The vertical singlet–triplet gap of SH⁺, by partitioning

SH⁺ has a bond of 1.37 Å, with z pointing from S to H. Ĥ is the Coulomb Hamiltonian of 6 electrons in all 10 6-31G orbitals outside a frozen core of 10 electrons, where Hartree–Fock (ROHF) fills 4σ² 5σ² 2π². Its rounded integrals define a finite-basis problem, not the continuum one. Energies are in mEh, with totals counted from E(ROHF) = −397.696 Eh. The spin-averaged Fock levels are 4σ −1297 (84% on S), 5σ −867 (73% on S), 2π −562 (100% on S), 6σ −111, 7σ 156, 8σ 222, 3π 224 and 9σ 760. Percentages are uncertified weights of orbitals on atoms and, below, of vectors in excitations i → a of the ROHF determinant (only the largest are listed).

Bound G = E(triplet) − E(singlet) between the lowest states of each spin in these orbitals (labels in C₂v), from growing sets of perturbatively selected configurations. Bounds are rounded outwards. Widths are taken from the printed bounds; other table entries, intermediate steps and diagnostics use unrounded values.

As an exception, the bounds on G come from the printed bounds on the two energies. The Ritz bound U is rounded up.

Each set starts from the heaviest configuration in its spin's lowest state, as found by an untimed diagonalization. The kept configurations give a Ritz bound U, with residual r. Replacing Ĥ's block among the others by anything smaller gives a lower bound, as a small Schur complement. Two choices are a flat floor q, and a scaled diagonal U + κ(D − U), with D each configuration's mean energy. The best q and κ are found from that whole block, and proved by Cholesky factorizations. For small r, the scaled bound is usually about U − e₂/κ, where e₂ = Σr²/(D − U) is the second-order correction.

The singlet (1378 ¹A₁ states) starts from another filling of 2π². Left outside is a state that is 96% other fillings of 2π², too low for a useful κ. With a residual norm of 280.10 and q = 34, the flat bound is 60.32 − √(26.32² + 280.10²) ≈ −221.1.
kept | ms | U | ‖r‖ | q | flat bound | e₂ | κ | scaled bound | state that limits κ
1 | 670 | 86.7 | 280 | 34 | −221.1 | – | – | – | 96% other fillings of 2π²
6 | 1600 | 53.8 | 242 | 547 | −46.4 | 31.4 | 0.65 | 6.7 | 20% 5σ → 6σ
26 | 1300 | 37.9 | 187 | 560 | −26.3 | 15.9 | 0.66 | 12.9 | 24% 2π² → 6σ 7σ
90 | 1300 | 22.4 | 71.0 | 757 | 15.0 | 1.95 | 0.68 | 19.3 | 18% 2π² → 6σ 7σ
256 | 1500 | 20.53 | 30.0 | 878 | 19.40 | 0.251 | 0.69 | 20.14 | 22% 2π² → 6σ 7σ
624 | 3000 | 20.275 | 7.59 | 887 | 20.203 | 0.0146 | 0.71 | 20.252 | 24% 2π² → 6σ²
With 256 kept, the scaled bound is 0.12 under the uncertified 20.259, and the flat one 0.86. Plain U − e₂ is no bound: with 6 kept it gives 22.4, above that 20.259.

The triplet (1732 ³A₂ states) starts from ROHF's occupations. Its largest second-order terms are 7.43 (5σ² → 6σ²), 3.11 (4σ → 6σ) and 3.01 (5σ 2π → 8σ 3π). With a residual norm of 255.34 and q = 356, the flat bound is 178.00 − √(178.00² + 255.34²) ≈ −133.3.
kept | ms | U | ‖r‖ | q | flat bound | e₂ | κ | scaled bound | state that limits κ
1 | 3500 | 0 | 255 | 356 | −133.3 | 38.9 | 0.60 | −60.8 | 70% 5σ → 6σ
8 | 3700 | −13.8 | 223 | 369 | −117.7 | 25.8 | 0.64 | −53.0 | 68% 5σ → 6σ
29 | 3300 | −20.5 | 196 | 634 | −76.1 | 19.0 | 0.66 | −49.1 | 15% 2π → 3π
111 | 3100 | −36.9 | 86.5 | 652 | −48.2 | 2.98 | 0.71 | −41.3 | 21% 2π → 3π
310 | 2500 | −39.75 | 34.4 | 1688 | −40.47 | 0.345 | 0.77 | −40.22 | 31% 4σ 5σ 2π → 6σ 7σ 3π
780 | 4500 | −40.067 | 13.8 | 1701 | −40.181 | 0.0492 | 0.82 | −40.130 | 24% 4σ 5σ 2π → 6σ 3π 9σ
With 310 kept, the scaled bound is 0.10 under the uncertified −40.118, and the flat one 0.35. Plain U − e₂ is no bound: with 1 kept it gives −38.9, above that −40.118. Ignoring the signs outside the kept 310, as Gershgorin's discs do, would cut κ from 0.77 to 0.18.

Factorizations show that no other symmetry of either spin in this space falls below its bound. Row by row, with the better lower bound, G lies in [−147.5, 221.1], [−106.8, −20.5], [−87.0, −33.4], [−63.7, −56.2], [−60.75, −59.89] and [−60.405, −60.319]. The last is [−1.6438, −1.6413] eV, with a width of 0.14% of the uncertified |G| = 60.38 mEh. In this space the triplet is lower, as row 2 is the first to show.

Varying S–H, with new orbitals and about 45% kept:
S–H | singlet | energy | triplet | energy | G
1.20 Å | ¹A₁, 98% other fillings of 2π² | [43.184, 43.202] | ³A₂, 98% ROHF's occupations | [−17.637, −17.586] | [−60.839, −60.770]
1.37 Å | ¹A₁, 97% other fillings of 2π² | [20.252, 20.275] | ³A₂, 97% ROHF's occupations | [−40.130, −40.067] | [−60.405, −60.319]
1.60 Å | ¹A₁, 96% other fillings of 2π² | [28.846, 28.864] | ³A₂, 95% ROHF's occupations | [−31.721, −31.676] | [−60.585, −60.522]
1.80 Å | ¹A₁, 94% other fillings of 2π² | [47.190, 47.203] | ³A₂, 92% ROHF's occupations | [−14.419, −14.384] | [−61.622, −61.574]
2.20 Å | ¹A₁, 89% other fillings of 2π² | [83.613, 83.622] | ³A₂, 81% ROHF's occupations | [17.197, 17.219] | [−66.425, −66.394]

So G is higher at 1.37 Å than at any other value shown.